A Landau-level droplet of seven spin-polarized fermions at L = 51 with second-level Coulomb repulsion: bounds from smaller clusters

Seven spin-polarized fermions in the plane are restricted to one Landau level, with orbitals of angular momentum 0, 1, 2, … and total angular momentum L = 51, which leaves 1,824 states. A pair of relative angular momentum m (odd) has the energy V_m = [(2m − 1)!!/(2m)!!] (8m − 3)(8m − 11)/[16(2m − 1)(2m − 3)], which is 1/r in the n = 1 level, scaled. Bound the least interaction energy E.

Bounds are rounded outwards (lower ones down, upper ones up), the certificate's constant down, and the first term of each S(x) up. Gaps come from the printed numbers.

The energy is Σ V_m n_m, where n_m ≥ 0 is the mean number of pairs with that m, so conditions on the n_m bound it from below. The m of the 21 pairs sum to 7/2 times the part of L that isn't in the centre of mass, so Σ m n_m ≤ 7·51/2 = 178.5, a mean m ≤ 17/2. The optimum, on the convex hull of V_m, is n₇ = 5.25 and n₉ = 15.75, with V₇ ≈ 0.2184 and V₉ ≈ 0.1913, so E ≥ 5.25·0.2184 + 15.75·0.1913 → 4.15.

The guiding-centre structure factor at wave number √x is a mean square. Averaged over directions, that says S(x) = 3.5 exp(x/2) + Σ n_m L_m(x) ≥ 0, with Laguerre's L_m. With the first term rounded up, that optimum has S(0.4) ≈ 4.28 + 5.25·(−0.458) + 15.75·(−0.492) ≈ −5.9. Imposing it at 19 points up to x = 5 gives 4.89, at n₁ ≈ 1.15, n₅ ≈ 12.69, n₉ ≈ 0.435, n₁₅ ≈ 2.11 and n₁₇ ≈ 4.60 (rounded afterwards). The rounded certificate is V_m ≥ 0.4077 − 0.0165 m + 0.0575 L_m(0.4) + 0.095 L_m(0.5) + 0.00121 L_m(5) for m = 1, 3, …, 51, so E ≥ 21·0.4077 − 0.0165·178.5 − 0.0575·4.28 − 0.095·4.5 − 0.00121·42.64 ≥ 4.89.

Clusters give another bound. Let e_k(M) be the least energy of k particles with angular momentum M. Any k of the seven have the same energy per pair as the whole, and a mean internal M ≤ 51(k − 1)/6, so the lower convex hull of e_k over all M ≤ 51 bounds that energy. Only M near the mean are listed, but the hull also takes in the others, bounded by diagonalization or by the hull for k − 1.
k = 3, mean M ≤ 17: for M = 12 to 22, e₃ ≥ 0.7437, 0.7437, 0.7316, 0.6518, 0.6518, 0.6419, 0.5885, 0.5885, 0.5809, 0.5409, 0.5409. The hull rests on M = 15 and 18, so E ≥ (21/3)·[(1/3)·0.6518 + (2/3)·0.5885] ≥ 4.26.
k = 4, mean M ≤ 51/2: for M = 21 to 30, e₄ ≥ 1.5102, 1.4134, 1.4134, 1.388, 1.3693, 1.2803, 1.2803, 1.2626, 1.2495, 1.1779. The hull rests on M = 22 and 26, so E ≥ (21/6)·[(1/8)·1.4134 + (7/8)·1.2803] ≥ 4.53.

From above, the best single configuration, in the orbitals 0, 6, 7, 8, 9, 10, 11, has n₁, n₃, …, n₁₅ ≈ 2.08, 3.96, 3.79, 2.03, 1.34, 1.40, 1.78, 1.85 and, from all its unrounded n_m, E ≤ 5.25. Diagonalization gives 1.53, 3.59, 4.49, 2.40, 1.53, 1.56, 1.64, 1.50 and E ≤ 5.10.
bound | largest matrix | E ≥ | gap/5.10 | time
pairs | 1 | 4.15 | 19% | –
pairs and S(x) | 1 | 4.89 | 4.1% | 20 ms
k = 3 | 40 | 4.26 | 16% | 10 ms
k = 4 | 297 | 4.53 | 11% | 0.1 s

For L = 48 to 53, the best of these methods, rerun at each L, put E in [5.06, 5.28], [5.01, 5.23], [4.95, 5.17], [4.89, 5.10], [4.83, 5.07], [4.78, 5.03].